Temple and Lehmann bounds for a Cornell potential with a Gaussian contact term for bottom–charm mesons in the s wave

In the continuum in three dimensions, H = −0.4∇² + V(r), in GeV and GeV⁻¹, for a reduced mass of 1.25, with V(r) = −0.5/r + 0.18r + 0.2e^(−r²). Bound the lowest level E with ℓ = 0, using N-term polynomials in r times r e^(−0.9r) or in r² times r e^(−0.25r²) as reduced radial functions. Errors are relative to the kinetic energy.

Bounds are rounded outwards (lower ones down, upper ones up), and Temple's parameter ρ is rounded down. Errors and the gap come from the printed numbers.

Temple's bound, E ≥ ⟨H⟩ − σ²/(ρ − ⟨H⟩) with σ² = ⟨H²⟩ − ⟨H⟩², follows from (H − E)(H − ρ) ≥ 0. It needs a ρ above ⟨H⟩ and no higher than the rest of this sector's spectrum. Interval arithmetic shows V ≥ 0.8687 − 0.011280384/sinh²(0.36r) − 1.372666176 sech²(0.36r). That Pöschl–Teller potential, a constant plus 0.4[α²s(s − 1)/sinh²(αr) − α²b(b + 1) sech²(αr)] with α = 0.36, s = 0.68 and b = 4.67, adds 0.4[−α²(b − s − 2n)²] to that constant for n nodes. It therefore has its second level at 0.8687 + 0.4[−(0.36·1.99)²] ≈ 0.6634, so take ρ = 0.66. For reference, node counting gives 0.20701029 < E < 0.20701030, with a kinetic energy near 0.323. The tables give the N-term Ritz upper bound, that state's variance and Temple bound, and Lehmann's lower bound. Brackets give errors from the middle of the node count's interval.

For u = r e^(−0.9r), Hu/u = 0.22/r − 0.324 + 0.18r + 0.2e^(−r²). ⟨1/r⟩ = 0.9, ⟨r⟩ = 5/3 ≈ 1.666667 and ⟨e^(−r²)⟩ ≈ 0.2333201, so ⟨H⟩ ≈ 0.220664. The square is 0.0484/r² − 0.14256/r + 0.184176 − 0.11664r + 0.0324r² + 0.088e^(−r²)/r − 0.1296e^(−r²) + 0.072r e^(−r²) + 0.04e^(−2r²), so ⟨H²⟩ ≈ 0.0784080 − 0.1283040 + 0.1841760 − 0.1944000 + 0.1200000 + 0.0348649 − 0.0302383 + 0.0134067 + 0.0051327 ≈ 0.083046 and σ² ≈ 0.03435. Temple subtracts 0.03435/0.4393 ≈ 0.07819.
With u normalized and ru added, the matrices of 1, H and H² are S ≈ [[1, 1.66667], [1.66667, 3.7037]], H ≈ [[0.220664, 0.383908], [0.383908, 1.455]] and G ≈ [[0.0830461, 0.0216666], [0.0216666, 1.13236]]. From the unrounded entries, Ritz's equation is λ² − 1.07199λ + 0.187575 ≈ 0. Lehmann's bound, the best Temple bound in the span, is the root below ρ of det(G − ρH − λ(H − ρS)), here λ² − 4.42467λ + 0.825476 ≈ 0.
N | Ritz | its σ² | its Temple bound | Lehmann
1 | 0.221 (4.3%) | 0.0344 | 0.142 (20%) | 0.142 (20%)
2 | 0.2203 (4.1%) | 0.04192 | 0.124 (26%) | 0.195 (3.7%)
3 | 0.2093 (0.71%) | 0.00308 | 0.2024 (1.4%) | 0.2047 (0.72%)
4 | 0.20736 (0.11%) | 0.00450 | 0.1974 (3.0%) | 0.2049 (0.65%)
6 | 0.20712 (0.034%) | 0.000578 | 0.2058 (0.37%) | 0.20666 (0.11%)
8 | 0.2070146 (0.0013%) | 0.000236 | 0.20649 (0.16%) | 0.20688 (0.040%)
At N = 8 (1.4 s), the Ritz state's innermost 1% of probability carries 88% of σ², and its outermost 1% carries under 1%. The node count's ρ = 0.737 would take Lehmann's bound to 0.206963 (0.015%).

For u = r e^(−0.25r²), Hu/u = −0.5/r + 0.6 + 0.18r − 0.1r² + 0.2e^(−r²). ⟨1/r⟩ = √2/√π ≈ 0.797885, ⟨r⟩ = 2√2/√π ≈ 1.59577, ⟨r²⟩ = 3 and ⟨e^(−r²)⟩ = √3/9 ≈ 0.192450, so ⟨H⟩ ≈ 0.226786. The square is 0.25/r² − 0.6/r + 0.18 + 0.316r − 0.0876r² − 0.036r³ + 0.01r⁴ − 0.2e^(−r²)/r + 0.24e^(−r²) + 0.072r e^(−r²) − 0.04r²e^(−r²) + 0.04e^(−2r²), so ⟨H²⟩ ≈ 0.250000 − 0.478731 + 0.180000 + 0.504263 − 0.262800 − 0.229791 + 0.150000 − 0.053192 + 0.046188 + 0.012766 − 0.007698 + 0.003578 ≈ 0.114583 and σ² ≈ 0.063151. Temple subtracts 0.063151/0.43321 ≈ 0.14577.
Adding r²u gives S ≈ [[1, 3], [3, 15]], H ≈ [[0.226786, 0.689559], [0.689559, 7.06633]] and G ≈ [[0.114583, 0.231271], [0.231271, 5.13671]]. From the unrounded entries, Ritz's equation is λ² − 1.05513λ + 0.187843 ≈ 0. Lehmann's is λ² − 1.56089λ + 0.152406 ≈ 0.
N | Ritz | its σ² | its Temple bound | Lehmann
1 | 0.227 (6.2%) | 0.0632 | 0.081 (39%) | 0.081 (39%)
2 | 0.227 (6.2%) | 0.0638 | 0.079 (40%) | 0.104 (32%)
3 | 0.2157 (2.7%) | 0.0578 | 0.085 (38%) | 0.134 (23%)
4 | 0.2144 (2.3%) | 0.0580 | 0.084 (38%) | 0.139 (21%)
6 | 0.2115 (1.4%) | 0.0548 | 0.089 (37%) | 0.146 (19%)
8 | 0.2102 (0.99%) | 0.05183 | 0.094 (35%) | 0.149 (18%)
At N = 8 (80 ms), the Ritz state's innermost 1% of probability carries 83% of σ², and its outermost 1% carries 1%.

With ρ = 0.66, the tables give at best 0.20688 ≤ E ≤ 0.2070146, a gap of 0.042%.